Two bosons on a ring with a well

Two bosons (ħ = m = 1) move in the continuum on a ring of circumference 12, with −6 ≤ x ≤ 6, in the potential v(x) = −χ[−0.25, 0.25], where χ is 1 on its interval and 0 elsewhere. They have the Rydberg-dressed repulsion w(r) = 0.5/[1 + r⁶] along the chord r = (12/π)|sin(πΔx/12)|. E is the lowest level without flux. What does a flux Φ of half a quantum do?

Bounds, including those on one-particle levels, are rounded outwards (lower ones down, upper ones up). Tabulated gaps come from the printed numbers.

The lowest one-particle levels are:
Φ | orbital | free wavenumber | energy to first order in v | certified at least
0 | 1 | 0 | 0 − 0.0417 | −0.1092
0 | 2, 3 | ±(1/6)π | 0.1371 − 0.0417 ± 0.0412 | 0.0706, 0.1365
0 | 4, 5 | ±(1/3)π | 0.5483 − 0.0417 ± 0.0398 | 0.4749, 0.5463
½ | 1, 2 | ±(1/12)π | 0.0343 − 0.0417 ± 0.0415 | −0.1058, 0.0341
Dropping w gives E ≥ −2 × 0.1092 = −0.2184.

A preliminary trial state gives E ≤ −0.1. Bazley's inequality w ≥ P[P(w + c)⁻¹P]⁻¹P − c holds for any projection P and shift c > 0. If P keeps the orbital products with energy under the cutoff −0.1 + c, all others stay at or above −0.1, and a finite matrix gives the bound. For the orbitals (1,1) alone, ⟨w⟩ ≈ 0.207 would become 1/9.688 − 0.05 ≈ 0.053 at c = 0.05. The cutoff −0.05 keeps one state and gives −0.166. The best trial state's main configurations in the first eight orbitals have these uncertified weights.
orbitals | energy | in that matrix's lowest state | in the best trial state
(1,1) | −2 × 0.1092 = −0.2184 | 1.0000 | 0.6695
(1,2) | −0.1092 + 0.0706 = −0.0386 | left out | 0.3022
(2,2) | 2 × 0.0706 = 0.1412 | left out | 0.0126
(3,3) | 2 × 0.1365 = 0.2730 | left out | 0.0094
(1,4) | −0.1092 + 0.4749 = 0.3657 | left out | 0.0023
(4,4) | 2 × 0.4749 = 0.9498 | left out | 0.0009
(2,4) | 0.0706 + 0.4749 = 0.5455 | left out | 0.0009
all others | – | under 0.0005 | 0.0022

Rayleigh–Ritz gives upper bounds, and gaps are relative to w's effect, 0.118.
c | cutoff | states | lower | upper | gap | time
0.05 | −0.05 | 1 | −0.17 | −0.01 | 136% | 40 ms
0.3 | 0.2 | 4 | −0.115 | −0.089 | 22% | 30 ms
1 | 0.9 | 12 | −0.1026 | −0.0972 | 4.6% | 30 ms
3 | 2.9 | 38 | −0.10076 | −0.10038 | 0.32% | 40 ms
10 | 9.9 | 120 | −0.100634 | −0.100566 | 0.058% | 50 ms
30 | 29.9 | 351 | −0.100623 | −0.100580 | 0.036% | 0.16 s
At the fixed cutoff 9.9, c = 0.5 gives −0.100945, c = 5 gives −0.100659, c = 10 gives −0.100634 and c = 11 gives only the omitted states' 9.9 − 11 = −1.1. Altogether −0.100623 ≤ E ≤ −0.100580. Even without w, the enclosures of the orbital energies would leave a gap of 6.7×10⁻⁵.

The same method encloses the other state.
state | bound without w | main orbitals and weight | lower | upper | minus E
lowest level at Φ = ½ | −0.2116 | (1,1), 85% | −0.049066 | −0.049014 | [0.051514, 0.051609]
The flux raises the ground state by between 0.051514 and 0.051609.

Other repulsions give:
w | ground state at Φ = 0 | at Φ = ½ | shift
0.05/[1 + r⁶] | [−0.19841, −0.19833] | [−0.18953, −0.18945] | [0.00880, 0.00896]
0.125/[1 + r⁶] | [−0.17217, −0.17210] | [−0.15882, −0.15874] | [0.01328, 0.01343]
0.25/[1 + r⁶] | [−0.13828, −0.13822] | [−0.11419, −0.11412] | [0.02403, 0.02416]
0.75/[1 + r⁶] | [−0.08362, −0.08357] | [−0.04200, −0.04195] | [0.04157, 0.04167]